Energy bounds for the spin-½ Heisenberg–XX chain with bonds from the substitution A → AB, B → AAB

An infinite chain has spins Sₙ of length ½ (ħ = 1). A bond of type A adds Sₙ·Sₙ₊₁ to H, and one of type B adds 0.5 (SˣₙSˣₙ₊₁ + SʸₙSʸₙ₊₁). The letters are those of the infinite word that A → AB, B → AAB generates. Bound the ground-state energy per site, e.

Bounds are rounded outwards (lower ones down, upper ones up). Gaps come from the printed bounds.

The word begins ABAABABABAABABAABABAABAB. The letter counts transform by [[1, 2], [1, 1]], with leading eigenvalue 1 + √2, so A and B have frequencies 2 − √2 and −1 + √2. Counting longer words in the substituted ones gives theirs likewise. Share each term equally among the windows of three spins that hold it. H is the sum of the windows' operators, so e is at least the mean of their lowest levels.

bonds | frequency | operator | lowest level
AA | 3 − 2√2 | 0.5 S₁·S₂ + 0.5 S₂·S₃ | −0.5
AB | −1 + √2 | 0.5 S₁·S₂ + 0.25 (Sˣ₂Sˣ₃ + Sʸ₂Sʸ₃) | −0.3906
BA | −1 + √2 | 0.25 (Sˣ₁Sˣ₂ + Sʸ₁Sʸ₂) + 0.5 S₂·S₃ | −0.3906

So e ≥ −0.4094.

On four spins equal shares give −0.4156. Shares may depend on the word, if they still add up along the chain. These optimized and rounded ones do better:

bonds | frequency | operator | lowest level
AAB | 3 − 2√2 | 0.4 S₁·S₂ + 0.6 S₂·S₃ + 0.25 (Sˣ₃Sˣ₄ + Sʸ₃Sʸ₄) | −0.584723
ABA | −1 + √2 | 0 | 0
BAA | 3 − 2√2 | 0.25 (Sˣ₁Sˣ₂ + Sʸ₁Sʸ₂) + 0.6 S₂·S₃ + 0.4 S₃·S₄ | −0.584723
BAB | −4 + 3√2 | 0.25 (Sˣ₁Sˣ₂ + Sʸ₁Sʸ₂) + S₂·S₃ + 0.25 (Sˣ₃Sˣ₄ + Sʸ₃Sʸ₄) | −0.781221

So e ≥ −0.3903.

On five spins equal shares give −0.3941. These optimized and rounded ones do better:

bonds | frequency | operator | lowest level
AABA | 3 − 2√2 | 0.4 S₁·S₂ + 0.5 S₂·S₃ + 0.3 (Sˣ₃Sˣ₄ + Sʸ₃Sʸ₄) + 0.1 S₄·S₅ | −0.5760
ABAA | 3 − 2√2 | 0.1 S₁·S₂ + 0.2 (Sˣ₂Sˣ₃ + Sʸ₂Sʸ₃) + 0.5 S₃·S₄ + 0.4 S₄·S₅ | −0.5503
ABAB | −4 + 3√2 | 0.1 S₁·S₂ + 0.1 (Sˣ₂Sˣ₃ + Sʸ₂Sʸ₃) + 0.4 S₃·S₄ + 0.1 (Sˣ₄Sˣ₅ + Sʸ₄Sʸ₅) | −0.3808
BAAB | 3 − 2√2 | 0 | 0
BABA | −4 + 3√2 | 0.1 (Sˣ₁Sˣ₂ + Sʸ₁Sʸ₂) + 0.4 S₂·S₃ + 0.2 (Sˣ₃Sˣ₄ + Sʸ₃Sʸ₄) + 0.1 S₄·S₅ | −0.3888

So e ≥ −0.3800.

From above, cut the chain into blocks in symmetrized ground states, so that cut bonds average to zero. For example, open blocks have ground energies −0.750 for A, −0.250 for B, −1.185 for AAB, −1.516 for ABA and −0.873 for BAB. Optimized cuts give e ≤ −0.310 for blocks of up to 2 spins, −0.354 for 4, −0.3578 for 6, −0.3606 for 8, −0.3621 for 10, −0.3624 for 12 and −0.3628 for 14. With up to six, the main blocks are ABAA (43% of the spins), AABA (43%) and ABA (14%). After 8 substitutions A and B become blocks of 985 and 1393 spins that tile the chain with the frequencies of A and B. On them, matrix-product states of bond dimension 16 have energies of at most −359.08 and −507.83, so the mean energy over the mean length gives e ≤ −0.3645.

In the optimized lower bounds below, each window may pass to the next any operator on their common spins, which can beat the shares printed above. A gap is the distance to −0.3645, as a fraction of |e| ≈ 0.3645.

spins | words | equal shares | gap | optimized | gap | time
3 | 3 | −0.4094 | 12% | −0.4094 | 12% | 0.09 s
4 | 4 | −0.4156 | 14% | −0.3901 | 7.0% | 0.2 s
5 | 5 | −0.3941 | 8.1% | −0.379 | 4.0% | 0.3 s
6 | 6 | −0.395 | 8.4% | −0.3684 | 1.1% | 0.9 s
7 | 7 | −0.387 | 6.2% | −0.3670 | 0.69% | 8 s

Hence −0.3670 ≤ e ≤ −0.3645. The lower bound comes from the optimized windows of seven spins in this table, by a separate certificate that is not printed.